The anatomy of a DQG certificate for BeH₂⁻ with H1–Be–H2 at 165°, (5e, 6o)

The model geometry is C2v, with these bond lengths in Å: each Be–H 1.41. Angle: H1–Be–H2 127°. From there the angle H1–Be–H2 is set to 165°. H is the Coulomb Hamiltonian of 5 electrons in the 6 natural orbitals of a ²A₁ CASSCF/6-31G solution, with 1 inner orbital (1 a₁) kept full. This finite model is defined by its integrals in double precision, and its lower bounds say nothing about the continuum.

Orbitals (C2v labels; main atomic weights):
1 (b₂): σ(Be–H); H 1s 86%, Be 2p 14%
2 (a₁): σ(Be–H); H 1s 57%, Be 2s 42%
3 (a₁): Be 2p
4 (a₁): σ*(Be–H); Be 2s 50%, H 1s 41%
5 (b₂): σ*(Be–H); Be 2p 85%, H 1s 13%
6 (b₁): Be 2pπ

The determinant Φ with occupations |221000⟩ and unpaired spins up lies at −15.6831 hartree. E is H's lowest doublet eigenvalue, in millihartree (mEh) from there, and −E will be called the correlation energy. Which spin and symmetry blocks of the D, Q and G conditions carry the lower bound, and which squares hold its slack?

Energy bounds are rounded outwards (lower ones down, upper ones up). The gaps and percentages that follow come from the printed numbers, except the channels' shares in Φ and Ψ, which are rounded to add up to 100%.

⟨H⟩ is linear in the one- and two-electron density matrices (the moments), so its minimum under conditions that every state obeys is a lower bound, here certified in interval arithmetic. The minimizing moments are called the optimum. With annihilators a, occupations n = a†a and their total N, ⟨B†B⟩ ≥ 0 for any linear combination B of monomials aa (D), a†a† (Q) or a†a (G). For aaa (T1) or a†aa (T2), the three-electron terms cancel in ⟨B†B + BB†⟩ ≥ 0. T2′ is ⟨B†B + CC†⟩ ≥ 0, where C is of type a†aa and B adds single annihilators to it. The moments are averaged over the doublet (Φ's and Ψ's below, too), and obey the sum rules ⟨S²⟩ = 3/4 and ⟨X(N − 5)⟩ = 0 for X = 1 or a†a. So the 5 electrons form 4 singlet and 6 triplet pairs, and the 7 holes 15/2 and 27/2. The singlet operators are P(p,q) = (a_p↑a_q↓ + a_q↑a_p↓)/√2, P(p,p) = a_p↑a_p↓ and C(p,q) = (a†_p↑a_q↑ + a†_p↓a_q↓)/√2, and the triplets are represented by R(p,q) = a_p↑a_q↑ and M(p,q) = a†_p↑a_q↓. Each condition thus splits into a singlet and a triplet channel, which are matrices with a row for each operator.

Full CI (59 ²A₁ functions) gives a state Ψ with the leading weights |221000⟩ 0.969, |111110⟩ 0.0087, |021200⟩ 0.0061, |211100⟩ 0.0043, |201200⟩ 0.0040, |201002⟩ 0.0026 and occupations 1.974, 1.970, 0.999, 0.035, 0.015, 0.007. Ψ proves E ≤ −32.7356 and is numerically exact, so a lower bound's gap to that is its own slack. DQG gives E ≥ −40.86 in 0.06 s, a gap of 8.1244 mEh, or 25% of the correlation energy.

The multipliers found write H − L = Σ w B†B, with L the bound and w ≥ 0 in mEh, up to the sum rules and the spin average. So in Φ the squares add up to −L = 40.86 mEh. These are the largest, with the leading terms of each normalized B (all such details are uncertified).
block | terms of B that annihilate Φ | its other terms | w | ⟨B†B⟩ in Φ | product
G triplet A₁ | 0.74 M(1,5) − 0.63 M(2,4) − 0.14 M(1,1) + … | 0.08 M(4,2) − 0.07 M(5,1) + 0.06 M(3,3) − 0.04 M(4,3) + … | 758 | 0.013 | 9.85
G triplet B₂ | 0.78 M(2,5) − 0.57 M(1,4) − 0.18 M(4,5) + … | 0.10 M(4,1) − 0.05 M(5,2) + 0.03 M(3,1) | 782 | 0.012 | 9.38
Q singlet A₁ | 0.74 P†(2,2) + 0.57 P†(1,1) − 0.28 P†(2,4) + … | 0.10 P†(4,4) + 0.07 P†(6,6) + 0.05 P†(5,5) + … | 193 | 0.018 | 3.47
D singlet A₁ | 0.77 P(6,6) + 0.43 P(4,4) + 0.29 P(2,4) + … | 0.11 P(2,2) + 0.05 P(1,1) + 0.03 P(2,3) | 198 | 0.015 | 2.97
That is 63% of the sum.

In Ψ they add up to the gap, and the bound would be exact if every B annihilated Ψ. These are the largest there.
block | terms of B that annihilate Φ | its other terms | w | ⟨B†B⟩ in Ψ | product
G singlet B₂ | 0.62 C(4,5) − 0.50 C(2,1) − 0.47 C(1,2) + … | 0.03 C(4,1) + 0.02 C(5,3) − 0.01 C(5,2) | 584 | 0.0013 | 0.759
G triplet A₁ | 0.65 M(2,2) − 0.52 M(5,5) − 0.48 M(4,4) + … | 0.02 M(3,2) + … | 219 | 0.0035 | 0.767
G singlet A₁ | 0.75 C(2,3) + 0.34 C(1,5) − 0.27 C(2,4) + … | 0.34 C(3,3) + 0.13 C(4,3) − 0.11 C(2,2) − 0.06 C(1,1) + … | 131 | 0.0057 | 0.747
G singlet A₁ | 0.59 C(3,4) − 0.40 C(6,6) − 0.26 C(2,4) + … | 0.34 C(1,1) − 0.32 C(3,3) − 0.18 C(2,2) + 0.11 C(3,2) + … | 85.2 | 0.0067 | 0.571
That is 35% of the sum.

Each channel's share of those two sums, over all its squares before rounding, and the bound without it:
channel | rows | in Φ | in Ψ | E ≥ without it | factor on the gap
D singlet | 21 | 19% | 16% | −53.0 | ×2.49
D triplet | 15 | < 1% | 6% | −41.38 | ×1.06
Q singlet | 21 | 12% | 8% | −42.51 | ×1.20
Q triplet | 15 | < 1% | < 1% | −40.86 | ×1.00
G singlet | 36 | 20% | 42% | −51.89 | ×2.36
G triplet | 36 | 49% | 28% | −47.25 | ×1.79

Without the D singlet, the optimum violates D, for example on orbital 3 [Be 2p]. For B = a₃↓a₃↑, B†B = n₃↑n₃↓ has the rounded mean 0.000 in Ψ, but −0.068 in that optimum.

Without the G singlet, the optimum violates G, for example on orbitals 1, 2 [σ(Be–H)] and 4, 5 [σ*(Be–H)]. Take B₁ = a†₄↑a₅↑ and B₂ = a†₁↑a₂↑.
rounded mean of | Ψ | optimum
B₁†B₁ = (1−n₄↑)n₅↑ = n₅↑ − n₄↑n₅↑ | 0.007 | 0.004
B₂†B₂ = (1−n₁↑)n₂↑ = n₂↑ − n₁↑n₂↑ | 0.013 | 0.002
B₁†B₂ = a†₅↑a₄↑a†₁↑a₂↑ = a†₁↑a†₅↑a₄↑a₂↑ | 0.005 | 0.012
In the last column the cross term's size exceeds the Cauchy–Schwarz limit √(0.004×0.002) = 0.003. For B = B₁ − B₂, ⟨B†B⟩ = 0.004 + 0.002 − 2×0.012 = −0.018, against 0.010 in Ψ.

Without the G triplet, the optimum violates G, for example on orbital 2 [σ(Be–H)]. For B = a†₂↑a₂↓, B†B = (1−n₂↑)n₂↓ = n₂↓ − n₂↑n₂↓ has the mean 0.007 in Ψ, but −0.008 in that optimum.

Without the Q singlet, the optimum violates Q, for example on orbitals 1 [σ(Be–H)] and 3 [Be 2p]. Take B₁ = a†₃↑a†₃↓ and B₂ = a†₁↑a†₁↓.
rounded mean of | Ψ | optimum
B₁†B₁ = (1−n₃↑)(1−n₃↓) = 1 − n₃↑ − n₃↓ + n₃↑n₃↓ | 0.002 | 0.029
B₂†B₂ = (1−n₁↑)(1−n₁↓) = 1 − n₁↑ − n₁↓ + n₁↑n₁↓ | 0.008 | 0.011
B₁†B₂ = a₃↓a₃↑a†₁↑a†₁↓ = a†₁↑a†₁↓a₃↓a₃↑ | 0.000 | −0.042
In the last column the cross term's size exceeds the Cauchy–Schwarz limit √(0.029×0.011) = 0.018. For B = B₁ + B₂, ⟨B†B⟩ = 0.029 + 0.011 − 2×0.042 = −0.044, against 0.010 in Ψ.

Without the D triplet, the optimum violates D, for example on orbitals 1, 2 [σ(Be–H)] and 4, 5 [σ*(Be–H)]. Take B₁ = a₄↑a₂↑ and B₂ = a₅↑a₁↑.
rounded mean of | Ψ | optimum
B₁†B₁ = n₂↑n₄↑ | 0.0101 | 0.0095
B₂†B₂ = n₁↑n₅↑ | 0.0032 | 0.0002
B₁†B₂ = a†₂↑a†₄↑a₅↑a₁↑ | 0.0049 | 0.0042
In the last column the cross term's size exceeds the Cauchy–Schwarz limit √(0.0095×0.0002) = 0.0014. For B = B₁ − 2B₂, ⟨B†B⟩ = 0.0095 + 4×0.0002 − 4×0.0042 = −0.0065, against 0.0033 in Ψ.

Dropping a single symmetry block of G gives these lower bounds, and factors on the gap.
symmetry | rows | singlet | triplet
A₁ | 14 | −44.27 (×1.42) | −45.71 (×1.60)
A₂ | 4 | −40.86 (×1.00) | −40.86 (×1.00)
B₁ | 6 | −41.42 (×1.07) | −40.87 (×1.00)
B₂ | 12 | −46.85 (×1.74) | −44.13 (×1.40)

Adding three-index channels to DQG, one at a time:
added | rows | E ≥ | gap closed | seconds
T1 doublet | 70 | −35.69 | 64% | 0.09
T1 quartet | 20 | −39.85 | 12% | 0.06
T2′ doublet | 222 | −32.8778 | 98% | 0.3
T2′ quartet | 90 | −36.29 | 56% | 0.1
all four | 402 | −32.8649 | 98% | 0.4